21 + 4 + 4 unequal charges on the sphere S³ with the Yukawa repulsion exp(−2r)/r

29 classical particles lie on the unit sphere in ℝ⁴: 21 of kind A with charge q = 1, 4 of kind B with charge q = 3 and 4 of kind C with charge q = 6. A pair at chord distance r has the energy qq′ times exp(−2r)/r. Enclose the lowest total energy E₀.

Bounds are rounded outwards (lower ones down, upper ones up). Unless stated otherwise, gaps come from the printed bounds, and shares of the gap are rounded so that they add up.

Write exp(−2r)/r as f(t), with t = x·y = 1 − r²/2. The zonal polynomials of S³ are P₁ = t, P₂ = (4t² − 1)/3, P₃ = 2t³ − t, P₄ = (16t⁴ − 12t² + 1)/5, … By the addition theorem, Σ_ij z_i z_j P_k(t_ij) ≥ 0 for any weights z.

First take z = q. Then any h = Σ c_k P_k ≤ f with c₁, c₂, … ≥ 0 gives E₀ ≥ [3249c₀ − 201h(1)]/2, as Σq = 57 and Σq² = 201. That is the Delsarte–Yudin problem for M = 1083/67 ≈ 16.164 equal particles. If their low multipoles vanished, a particle's partners would have Σ t^j = M⟨t^j⟩ − 1, with the uniform average ⟨t^j⟩, that is −1, 3.041, −1, 1.0205, −1, … The best h of degree m touches f at the nodes t of their Gauss or Radau rule, with weights w, and proves 100.5 Σ w f. The table uses the unrounded t and w.
m | t (w) | f(t) | lower bound
1 | −0.066 (15.16) | 0.03693 | 56.2
2 | −1 (2.78), 0.144 (12.38) | 0.009158, 0.05583 | 72.0
3 | −0.583 (6.42), 0.314 (8.74) | 0.01601, 0.08199 | 82.35
4 | −1 (0.53), −0.494 (6.51), 0.337 (8.13) | 0.009158, 0.01823, 0.08689 | 83.39

A single h touches f at the same t for all pairs, whatever their charges. Instead give pairs of the kinds a and b their own h_ab = c_ab + Σ G_k[a, b] P_k ≤ f. If the matrices G_k are positive semidefinite, each multipole term T_k = ½ Σ_ij q_i q_j G_k[a_i, a_j] P_k(t_ij) is nonnegative, and E is a constant plus Σ_pairs qq′(f − h_ab) + Σ T_k. A certificate of degree 3, checked in interval arithmetic, is
h_AA = 0.07653 + 0.1705 P₁ + 0.1511 P₂ + 0.107 P₃
h_AB = 0.07587 + 0.1523 P₁ + 0.1272 P₂ + 0.0726 P₃
h_AC = 0.07247 + 0.1326 P₁ + 0.1006 P₂ + 0.0469 P₃
h_BB = 0.07325 + 0.1361 P₁ + 0.1071 P₂ + 0.0493 P₃
h_BC = 0.06885 + 0.1185 P₁ + 0.0847 P₂ + 0.0318 P₃
h_CC = 0.06403 + 0.1032 P₁ + 0.067 P₂ + 0.0206 P₃
The G_k pass an exact positivity test, with determinants 2.3×10⁻¹⁰, 4.3×10⁻¹¹, 1.4×10⁻¹⁰. The constant is qq′c_ab for each pair, less ½q² Σ_k G_k[a, a] for each particle:
E₀ ≥ 210 × 0.07653 + 252 × 0.07587 + 504 × 0.07247 + 54 × 0.07325 + 288 × 0.06885 + 216 × 0.06403 − 10.5 × 0.4286 − 18 × 0.2925 − 72 × 0.1908 = 85.8273.

Semidefinite programs give the best certificates. The middle columns are the dual optimum's nearest shell with at least 0.05 partners, as t (partners), and are uncertified.
degree | A around A | A around B | A around C | B around B | B around C | C around C | lower bound | seconds
1 | 0.021 (20) | −0.015 (21) | −0.066 (21) | −0.052 (3) | −0.104 (4) | −0.159 (3) | 56.7 | 0.1
2 | 0.278 (16.58) | 0.222 (18.32) | 0.143 (15.6) | 0.163 (1.86) | 0.079 (3.35) | −0.011 (2.91) | 73.2 | 0.2
3 | 0.523 (10.78) | 0.433 (8.76) | 0.304 (13.09) | 0.338 (3) | 0.204 (2.41) | 0.064 (2.01) | 85.87 | 0.2
4 | 0.612 (8.53) | 0.494 (6.91) | 0.329 (12.13) | 0.373 (2.81) | 0.212 (2.44) | 0.057 (2.1) | 89.02 | 0.3
6 | 0.675 (5.31) | 0.519 (7.92) | 0.401 (10.45) | 0.353 (2.82) | 0.224 (1.66) | 0.091 (2.21) | 91.194 | 0.5
10 | 0.676 (4.67) | 0.535 (7.82) | 0.407 (11.21) | 0.374 (2.1) | 0.24 (1.75) | 0.098 (1.52) | 91.417 | 0.8
18 | 0.676 (4.67) | 0.535 (7.89) | 0.407 (11.15) | 0.373 (2.46) | 0.24 (1.44) | 0.098 (1.79) | 91.418 | 1.6

The best of 800 numerical descents has its nearest pairs in these ranges (up to four in a row).
pairs | t (partners) | energy of all such pairs
A around A | 0.75 to 0.48 (5.9), 0.35 to 0.33 (0.38), 0.27 to −0.42 (9.62), −0.49 to −0.8 (3.62) | 19.65491
A around B | 0.59 to 0.38 (8.5), 0.3 (0.5), 0.18 (0.25), 0.06 to −0.1 (3.75) | 19.40651
A around C | 0.47 to 0.36 (7.5), 0.02 (0.25), −0.06 to −0.39 (7.25), −0.47 to −0.73 (4.25) | 26.99767
B around B | −0.21 (1), −0.29 (1), −0.35 (0.5), −0.61 (0.5) | 1.31142
B around C | 0.32 to 0.22 (2.75), −0.41 (0.5), −0.83 (0.25), −0.89 (0.5) | 15.94207
C around C | 0.11 to 0.07 (2), −0.55 (1) | 8.49443
So 91.418 ≤ E₀ ≤ 91.808. Relative to the upper bound, the gap is 9.2% with a single h of degree 4, and with matrices 38% at degree 1, 20% at 2, 6.5% at 3, 3.0% at 4, 0.67% at 6, 0.43% at 10 and 0.42% at 18.

From unrounded values, the last gap comes from f − h on AA pairs (23%), f − h on AB pairs (18%), T₇ (11%), f − h on AC pairs (10%) and other terms, each no larger (38% in all). In the degree-18 certificate, the top eigenvectors of G₁, G₂, …, times the charges, weight a C 4.25, 3.31, 2.13, 0.84, −0.43, −1.52, −2.19 times as much as an A, against the charge ratio 6.